15 free fermions in an undecomino

A B C ·
D E F G
H I J K

A to K are unit squares. Spinless fermions fill the lowest 15 levels λₙ of the continuum −∇² in their union, which has hard walls. Bound each level and the total energy. How sharp is Yang's inequality?

Bounds are rounded outwards (lower ones down, upper ones up). Gaps and percentages come from the printed bounds.

With area 11, the Li–Yau bound on the sum is 2π×15²/11 ≥ 128.5. Cutting the region into rectangles, and freeing each side that isn't entirely wall, lowers every level. A rectangle's levels are π² times the sum of (half-waves/length)² along x and y:

piece | size | hard on | levels/π²
ABCDEFHIJ | 3×3 | left, bottom, top | (1/6)² + (1/3)² = 5/36; (1/2)² + (1/3)² = 13/36; (1/6)² + (2/3)² = 17/36; (1/2)² + (2/3)² = 25/36; (5/6)² + (1/3)² = 29/36; (1/6)² + 1 = 37/36; (5/6)² + (2/3)² = 41/36; (1/2)² + 1 = 5/4; (7/6)² + (1/3)² = 53/36; (5/6)² + 1 = 61/36; (1/6)² + (4/3)² = 65/36; (7/6)² + (2/3)² = 65/36; (1/2)² + (4/3)² = 73/36; too high: (7/6)² + 1 = 85/36
GK | 1×2 | right, bottom, top | (1/2)² + (1/2)² = 1/2; (1/2)² + 1 = 5/4; too high: (1/2)² + (3/2)² = 5/2

Hard partitions raise every level:

piece | size | levels/π²
ABCDEFHIJ | 3×3 | (1/3)² + (1/3)² = 2/9; (1/3)² + (2/3)² = 5/9; (2/3)² + (1/3)² = 5/9; (2/3)² + (2/3)² = 8/9; (1/3)² + 1 = 10/9; 1 + (1/3)² = 10/9; (2/3)² + 1 = 13/9; 1 + (2/3)² = 13/9; (1/3)² + (4/3)² = 17/9; (4/3)² + (1/3)² = 17/9; 1 + 1 = 2; (2/3)² + (4/3)² = 20/9; (4/3)² + (2/3)² = 20/9; too high: 1 + (4/3)² = 25/9
GK | 1×2 | 1 + (1/2)² = 5/4; 1 + 1 = 2; too high: 1 + (3/2)² = 13/4

Crouzeix–Raviart levels μₙ on triangles of diameter at most h give 1/λₙ ≤ 1/μₙ + (0.1893h)² (Liu). This proves λ₁₉ ≥ 27.5, which lets the Lehmann–Goerisch method turn 18 piecewise polynomial Ritz functions into lower bounds. Level by level, there are four lower bounds and two upper ones:

n | ≥ cut | ≥ enclosing 4×3 box | ≥ Liu | ≥ Lehmann | ≤ Ritz | ≤ partitioned
1 | 1.37 | 1.71 | 1.94 | 1.9483 | 1.9484 | 2.20
2 | 3.56 | 3.56 | 4.07 | 4.0955 | 4.0956 | 5.49
3 | 4.66 | 5.00 | 5.38 | 5.4106 | 5.4107 | 5.49
4 | 4.93 | 6.64 | 6.79 | 6.8379 | 6.8380 | 8.78
5 | 6.85 | 6.85 | 8.63 | 8.7259 | 8.7261 | 10.97
6 | 7.95 | 9.93 | 10.47 | 10.5739 | 10.5740 | 10.97
7 | 10.14 | 10.48 | 11.01 | 11.1157 | 11.1158 | 12.34
8 | 11.24 | 10.96 | 12.30 | 12.4502 | 12.4504 | 14.26
9 | 12.33 | 12.33 | 13.91 | 14.1005 | 14.1006 | 14.26
10 | 12.33 | 14.25 | 15.18 | 15.4098 | 15.4100 | 18.65
11 | 14.53 | 15.42 | 17.02 | 17.2661 | 17.2666 | 18.65
12 | 16.72 | 16.51 | 18.27 | 18.5271 | 18.5281 | 19.74
13 | 17.82 | 18.16 | 19.35 | 19.7391 | 19.7393 | 19.74
14 | 17.82 | 19.73 | 20.28 | 20.6744 | 20.6758 | 21.94
15 | 20.01 | 19.80 | 21.09 | 21.4904 | 21.4923 | 21.94

Below, bracketing sums the cut and partitioned columns, and the finer Liu row and the last row sum theirs. The other rows are separate runs. Rows with a polynomial degree use Lehmann–Goerisch and Ritz, on meshes that are plain or graded towards the re-entrant corners. Liu's totals are compared with the last upper bound.

method | size | total ≥ | total ≤ | gap/upper | time
bracketing | 2 and 2 pieces | 162 | 206 | 21% | –
Liu, h = 0.50 | 250 edges | 154.0 | – | 18% | 50 ms
Liu, h = 0.13 | 4168 edges | 185.6 | – | 1.5% | 0.6 s
degree 2 | 75 functions | no bound, as Ritz value 18 is 29.99 | 203.9 | – | 8 ms
degree 3 | 178 functions | 185.9 | 189.4 | 1.8% | 30 ms
degree 3, graded | 280 functions | 186.7 | 189.2 | 1.3% | 30 ms
degree 5, graded | 1096 functions | 188.3654 | 188.3717 | 0.0033% | 90 ms

In the plane, Yang's second inequality limits each level to three times the mean of those before it. For n = 2 to 15, the Ritz values make that at most 5.85, 9.07, 11.5, 13.8, 16.3, 18.8, 20.9, 23.0, 25.1, 27.3, 29.5, 31.7, 33.8, 35.8. It comes closest at n = 2, where Lehmann's bound is 70% of the limit.